A one-dimensional mixture of two Bose gases with contact repulsion

Spinless particles fill an infinite line, with ħ = 1, total density 1 and pair potentials λc δ(x − x′). We bound the ground-state energy per particle, E, at λ = 0.02, 0.2, 0.5 and 5.

Species | Density | Mass | c with A | c with B
A (boson) | 0.7 | 1 | 3 | 2
B (boson) | 0.3 | 1 | 2 | 4

Bounds on E and e(γ) are rounded outwards (lower ones down, upper ones up). Gaps come from the printed numbers.

A Lieb–Liniger gas of density n, inverse mass μ and coupling g has the energy density μn³e(γ)/2, with γ = g/(μn). Here e rises from γ at weak coupling to π²/3, and is enclosed from its integral equation, at the unrounded γ. The lowest state of any symmetry is bosonic, so this is a lower bound for any set of species that share μ and g. Split H into such pieces, where the μ's of those that hold a species add to at most its 1/mass, and the g's of those that hold a pair to at most its λc. The pieces' energies add to a lower bound.

λ | Piece | n | μ | g | γ | e(γ) ≥ | Energy
0.02 | AB | 1 | 0.67 | 0.04 | 0.0597 | 0.053741 | 0.018003
0.02 | A | 0.7 | 0.33 | 0.02 | 0.0866 | 0.076253 | 0.004316
0.02 | B | 0.3 | 0.33 | 0.04 | 0.404 | 0.30552 | 0.001361
So E ≥ 0.02368.
0.2 | AB | 1 | 0.7 | 0.4 | 0.571 | 0.4090 | 0.14315
0.2 | A | 0.7 | 0.3 | 0.2 | 0.952 | 0.6156 | 0.03167
0.2 | B | 0.3 | 0.3 | 0.4 | 4.44 | 1.671 | 0.00677
So E ≥ 0.1815.
0.5 | AB | 1 | 0.74 | 1 | 1.35 | 0.8000 | 0.29600
0.5 | A | 0.7 | 0.26 | 0.5 | 2.75 | 1.283 | 0.05721
0.5 | B | 0.3 | 0.26 | 1 | 12.8 | 2.477 | 0.00869
So E ≥ 0.3619.
5 | AB | 1 | 1 | 10 | 10.0 | 2.310 | 1.1550
So E ≥ 1.155. Unused coupling: AA 5, BB 10.

From above, a group of species shares one Lieb–Liniger wavefunction, with μ averaged over its particles and g over its pairs. Groups that overlap are independent, and add the mean field λc n n′ for each two of their species.

λ | Group | n | μ | g | γ | e(γ) ≤ | Energy
0.02 | AB | 1 | 1 | 0.0534 | 0.0534 | 0.04835 | 0.024175
So E ≤ 0.02418.
0.2 | AB | 1 | 1 | 0.534 | 0.534 | 0.3867 | 0.19335
So E ≤ 0.1934.
0.5 | AB | 1 | 1 | 1.335 | 1.34 | 0.7932 | 0.39660
So E ≤ 0.3966.
5 | AB | 1 | 1 | 13.35 | 13.4 | 2.503 | 1.2515
So E ≤ 1.252.

Method | λ = 0.02 | λ = 0.2 | λ = 0.5 | λ = 5
E ≥, pieces of one species (0.02 s per λ) | 0.01582 | 0.1142 | 0.2155 | 0.514
E ≥, pieces of up to two species (0.03 s) | 0.02368 | 0.1815 | 0.3619 | 1.155
E ≤, all independent | 0.02423 | 0.1983 | 0.4256 | 2.615
E ≤, one group | 0.02418 | 0.1934 | 0.3966 | 1.252
E ≤, all apart | 0.02939 | 0.2287 | 0.4578 | 1.309
E ≤, best grouping | 0.02418 | 0.1934 | 0.3966 | 1.252
best gap/upper bound | 2.1% | 6.2% | 8.7% | 7.7%